Bounds on the magnetization curve of the spin-1 Heisenberg antiferromagnet on the bond-decorated Union Jack lattice, J = (1, 1, 1)

Spins 1 sit on the infinite Union Jack lattice with an extra site on every bond. Its 2D cell has eight sites (A, B, C1, C2, D1 to D4), and C1(−1,0) is C1 shifted by (−1,0) cells. Each cell's twelve bonds form three symmetry classes:
class 1, J₁ = 1: A–C1, A–C1(−1,0), A–C2, A–C2(0,1) (making a connected net)
class 2, J₂ = 1: A–D1, A–D2, A–D3, A–D4(−1,−1) (making four-arm stars)
class 3, J₃ = 1: B–D1, B–D2(0,1), B–D3(1,0), B–D4 (making four-arm stars)
H = Σ J Sᵢ·Sⱼ − h Σ Sᶻᵢ counts each bond once, with ħ = 1. Bound the ground-state energy per site e at every h ≥ 0, and the field h* at which all spins become polarized.

Decimal bounds and ranges are rounded outwards (lower ends down, upper ends up). Gaps come from the rounded bounds.

Let c₁, c₂, c₃ be the mean of ⟨S·S⟩ over each class, and m that of ⟨Sᶻ⟩, which by site letter is m = (1/8)m(A) + (1/8)m(B) + (1/4)m(C) + (1/2)m(D). Then e = (1/2)c₁ + (1/2)c₂ + (1/2)c₃ − hm. A piece with total spin T has Tᶻ ≤ T, so any rising line under its levels, plotted against T, is an operator inequality in Tᶻ. Averaged over the piece's symmetry copies, it holds for these means in any state. S₁, S₂, … are a piece's spins as listed, and a sum of spins shares its letter with its quantum number.

The bond A–C1 has levels −2, −1, 1 at T = 0, 1, 2, so c₁ ≥ max[−2, m(A) + m(C) − 2, 2m(A) + 2m(C) − 3].
The bond A–D1 likewise gives c₂ ≥ max[−2, m(A) + m(D) − 2, 2m(A) + 2m(D) − 3].
The bond B–D1 likewise gives c₃ ≥ max[−2, m(B) + m(D) − 2, 2m(B) + 2m(D) − 3].
(a) On the eight-arm star {A, C1, C2, D1, D2, D3, C1(−1,0), C2(0,1), D4(−1,−1)}, K = S₂+…+S₉ and T = S₁+K give S₁·K = (1/2)T(T+1) − (1/2)K(K+1) − 1. Its lowest level for each T is −2, −3, −4, −5, −6, −7, −8, −9, −1, 8 at T = 0, 1, 2, 3, 4, 5, 6, 7, 8, 9, and Tᶻ averages to m(A) + 4m(C) + 4m(D). So
  4c₁ + 4c₂ ≥ max[−9, 8m(A) + 32m(C) + 32m(D) − 65, 9m(A) + 36m(C) + 36m(D) − 73].
(b) On the three-arm star {A, C1, D1, D2}, K = S₂+S₃+S₄ and T = S₁+K give S₁·K = (1/2)T(T+1) − (1/2)K(K+1) − 1. Its lowest level for each T is −2, −3, −4, −1, 3 at T = 0, 1, 2, 3, 4, and Tᶻ averages to m(A) + m(C) + 2m(D). So
  c₁ + 2c₂ ≥ max[−4, 3m(A) + 3m(C) + 6m(D) − 10, 4m(A) + 4m(C) + 8m(D) − 13].
(c) On the four-arm star {B, D1, D4, D2(0,1), D3(1,0)}, K = S₂+S₃+S₄+S₅ and T = S₁+K give S₁·K = (1/2)T(T+1) − (1/2)K(K+1) − 1. Its lowest level for each T is −2, −3, −4, −5, −1, 4 at T = 0, 1, 2, 3, 4, 5, and Tᶻ averages to m(B) + 4m(D). So
  4c₃ ≥ max[−5, 4m(B) + 16m(D) − 17, 5m(B) + 20m(D) − 21].
(d) The four-arm star {A, C1, C2, C1(−1,0), C2(0,1)} has the levels of (c), and Tᶻ averages to m(A) + 4m(C). So
  4c₁ ≥ max[−5, 4m(A) + 16m(C) − 17, 5m(A) + 20m(C) − 21].

Minimizing e under these, with c₁ ≤ 1, c₂ ≤ 1, c₃ ≤ 1, |m(A)| ≤ 1, |m(B)| ≤ 1, |m(C)| ≤ 1 and |m(D)| ≤ 1, gives a broken line:
h | optimal c₁, c₂, c₃ | optimal m(A), m(B), m(C), m(D) | e ≥
0 to 4 | −11/16, −25/16, −5/4 | −7/16, 0, 1, 3/4 | −7/4 − (73/128)h
4 to 16/3 | −11/16, −25/16, −1 | −7/16, 1/4, 1, 3/4 | −13/8 − (77/128)h
16/3 to 80/13 | −7/8, −11/8, −1/4 | −5/8, 1/2, 1, 7/8 | −5/4 − (43/64)h
80/13 to 45/7 | −19/20, −13/10, 1/4 | −7/10, 7/10, 1, 37/40 | −1 − (57/80)h
45/7 to 8 | −5/4, −1, 1 | −2/3, 1, 11/12, 1 | −5/8 − (37/48)h
8 to 48/5 | −1/2, −1/4, 1 | 1/12, 1, 11/12, 1 | 1/8 − (83/96)h
48/5 to 72/7 | −1/4, 0, 1 | 1/4, 1, 15/16, 1 | 3/8 − (57/64)h
above 72/7 | 1, 1, 1 | 1, 1, 1, 1 | 3/2 − h
As e is concave in h, and its slope is at least −1, only the corners need proof, each by a positive combination of the inequalities. For example:
  h = 0: e = (1/2)(c₁ + c₂) + (1/2)c₃ ≥ −9/8 − 5/8 = −7/4
  h = 45/7: e = (5/21)(c₃ − 2m(B) − 2m(D)) + (11/112)(c₁ + c₂) + (5/112)(c₁ + c₂ − 2m(A) − 8m(C) − 8m(D)) + (5/28)(c₁ + 2c₂ − 3m(A) − 3m(C) − 6m(D)) + (11/168)(4c₃ − 5m(B) − 20m(D)) + (5/28)(c₁ − m(A) − 4m(C)) ≥ −5/7 − 99/448 − 325/448 − 25/14 − 11/8 − 85/112 = −625/112
  h = 72/7: e = (2/7)(−m(B)) + (25/14)(−m(D)) + (1/2)(c₃ − 2m(B) − 2m(D)) + (1/56)(4c₁ + 4c₂ − 9m(A) − 36m(C) − 36m(D)) + (3/14)(c₁ + 2c₂ − 4m(A) − 4m(C) − 8m(D)) + (3/56)(4c₁ − 5m(A) − 20m(C)) ≥ −2/7 − 25/14 − 3/2 − 73/56 − 39/14 − 9/8 = −123/14

Trial states give upper bounds. In the cone state the spins have azimuth 0° at A, 0° at B, 180° at C1, 180° at C2, 180° at D1, 180° at D2, 180° at D3, 180° at D4 in every cell, and one polar angle θ. So e ≤ −(3/2) sin²θ + (3/2) cos²θ − h cos θ, which is least at cos θ = (1/6)h, up to 1.
State 1 has A and B down and the rest up: c₁ = −1, c₂ = −1, c₃ = −1 and m = 1/2, so e ≤ −3/2 − (1/2)h.
State 2 has A down and the rest up: c₁ = −1, c₂ = −1, c₃ = 1 and m = 3/4, so e ≤ −1/2 − (3/4)h.
State 3 has all spins up: c₁ = 1, c₂ = 1, c₃ = 1 and m = 1, so e ≤ 3/2 − h.

The pieces are added one at a time below. Gaps are relative to 1.500, the size of the trial energy at h = 0. The last column is what the inequalities allow once e is at most the trial energy, before that is rounded.
h | e ≥ from bonds | with (a) | with (b) | with (c) | with (d) | e ≤ | gap | m over its saturated value
0 | −3.000 | −2.125 | −2.125 | −1.750 | −1.750 | −1.500 (state 1) | 17% | ≤ 0.63
2 | −4.000 | −3.250 | −3.188 | −2.938 | −2.891 | −2.500 (state 1) | 26% | 0.37 to 0.70
4 | −5.000 | −4.375 | −4.250 | −4.125 | −4.032 | −3.500 (state 2) | 35% | 0.43 to 0.83
6 | −6.250 | −5.750 | −5.563 | −5.413 | −5.282 | −5.000 (state 2) | 19% | 0.54 to 0.89
8 | −7.500 | −7.125 | −6.875 | −6.875 | −6.792 | −6.500 (state 3) | 19% | 0.62 to 1.00
10 | −9.250 | −8.758 | −8.594 | −8.594 | −8.532 | −8.500 (state 3) | 2.1% | 0.85 to 1.00

Above h = 72/7 the lower bound equals the polarized state's energy, so h* ≤ 72/7. The cone is lower than that state up to h = 6. Small tilts εu, with u = 7, 1, −2, −2, −1, −1, −1, −1 on A, B, C1, C2, D1, D2, D3, D4, do better. As Σ(uᵢ − uⱼ)² is 324, 256 and 16 by class, they change a cell's energy by ε²/2 times hΣSᵢuᵢ² − ΣJSᵢSⱼ(uᵢ − uⱼ)² = 62h − 596, which is negative for h < 298/31. So 9.612 ≤ h* ≤ 10.286.